Weighted Anderson clusters for the spin-1 Heisenberg J₁–J₃ chain

Each site n ∈ ℤ has a spin Sₙ of length 1 (ħ = 1), and

H = Σₙ [Sₙ·Sₙ₊₁ + 0.75 Sₙ·Sₙ₊₃].

Bound the ground-state energy per site, e, by sharing each coupling among its copies in a finite cluster, equally and then optimally.

Gaps and percentage ranges come from the printed, rounded bounds, and the ranges are rounded outwards (lower ends down, upper ends up).

If the translates of K add up to H, then e is at least K's lowest level. All bounds are verified and rounded outwards. On S₁…S₄, equal shares give

K = (1/3) (S₁·S₂ + S₂·S₃ + S₃·S₄) + (3/4) S₁·S₄.

For total spin 0, with S₁ + S₂ of length 0, 1 or 2, the matrix is [[−4/3, 13√3/18, 0], [13√3/18, −29/24, 13√15/72], [0, 13√15/72, −23/24]]. The sectors of K begin at −2.6674 for total spin 0 (3 multiplets), −2.282 for 1 (6), −1.494 for 2 (6), −0.200 for 3 (3) and 1.75 for 4 (1). The lowest is a root of 288λ³ + 1008λ² + 574λ − 175. So e ≥ −2.668.

The lowest multiplet has ⟨S₁·S₂⟩ = −1.27, ⟨S₂·S₃⟩ = −1.68 and ⟨S₃·S₄⟩ = −1.27. To first order, moving part of a positive coupling to a copy with a higher mean raises the level. Optimizing and rounding gives

K = 0.45 S₁·S₂ + 0.1 S₂·S₃ + 0.45 S₃·S₄ + 0.75 S₁·S₄.

For total spin 0, with S₁ + S₂ of length 0, 1 or 2, the matrix is [[−9/5, 17√3/30, 0], [17√3/30, −53/40, 17√15/120], [0, 17√15/120, −3/8]]. The sectors of K begin at −2.626 for total spin 0, −2.352 for 1, −1.702 for 2, −0.341 for 3 and 1.75 for 4. The lowest is a root of 800λ³ + 2800λ² + 1834λ − 7. So e ≥ −2.626. This cluster's −2.625 in the table below uses the shares before rounding.

Matrix-product states of bond dimension χ give e ≤ −1.933 (χ = 2), −2.028 (χ = 4), −2.072 (χ = 8), −2.081 (χ = 16) and −2.085 (χ = 32 to 48). The table has each cluster's lower bound with equal shares, that level's total spin, and the bound with optimized shares. A gap is the distance to −2.085 as a fraction of |e| ≈ 2.085.

cluster | states | equal shares | total spin | gap | optimized | gap | time
S₁…S₄ | 81 | −2.668 | 0 | 28% | −2.625 | 26% | 0.01 s
S₁…S₅ | 243 | −2.352 | 1 | 13% | −2.351 | 13% | 0.02 s
S₁…S₆ | 729 | −2.372 | 0 | 14% | −2.351 | 13% | 0.2 s
S₁…S₇ | 2187 | −2.241 | 1 | 7.5% | −2.194 | 5.2% | 0.3 s
S₁…S₈ | 6561 | −2.255 | 0 | 8.2% | −2.194 | 5.2% | 1 s
S₁…S₉ | 19683 | −2.194 | 1 | 5.2% | −2.163 | 3.7% | 2 s

So −2.163 ≤ e ≤ −2.085. The lower bound comes from the row S₁…S₉, whose shares are listed below. On S₁…S₇ optimizing gains 0.047. With the rest kept equal, reweighting Sₙ·Sₙ₊₁ alone recovers 33% of the unrounded gain; Sₙ·Sₙ₊₃ alone, 2% (separate gains need not add up).

On S₁…S₉, the rounded shares below, listed from left to right, prove e ≥ −2.163. At the optimum, some state of the lowest level gives all copies of a term one mean. The means are uncertified.

term | copies' means at equal shares | new shares | common mean at the optimum | trial state
Sₙ·Sₙ₊₁ | −1.39, −1.30, −1.24, −1.18, −1.18, −1.24, −1.30, −1.39 | 0.02, 0.05, 0.16, 0.27, 0.27, 0.16, 0.05, 0.02 | −1.270 | −1.262
Sₙ·Sₙ₊₃ | −1.27, −1.20, −1.20, −1.20, −1.20, −1.27 | 0.12, 0.12, 0.135, 0.135, 0.12, 0.12 | −1.189 | −1.099

The classical energy is −1.75, so fluctuations deepen it by 19.1 to 23.6%. Linear spin-wave theory gives −2.0690, above [−2.163, −2.085].

With coupling J on Sₙ·Sₙ₊₃, the cluster S₁…S₄ has these rounded best shares. The upper bounds use χ ≤ 16.

J | equal-share bound | shares of Sₙ·Sₙ₊₁ | e ≥ | e ≤
0.375 | −2.064 | 0.345, 0.31, 0.345 | −2.063 | −1.696
1.125 | −3.318 | 0.5, 0, 0.5 | −3.191 | −2.507
1.5 | −3.998 | 0.6, −0.2, 0.6 | −3.760 | −2.954
2.25 | −5.408 | 0.6, −0.2, 0.6 | −5.001 | −3.887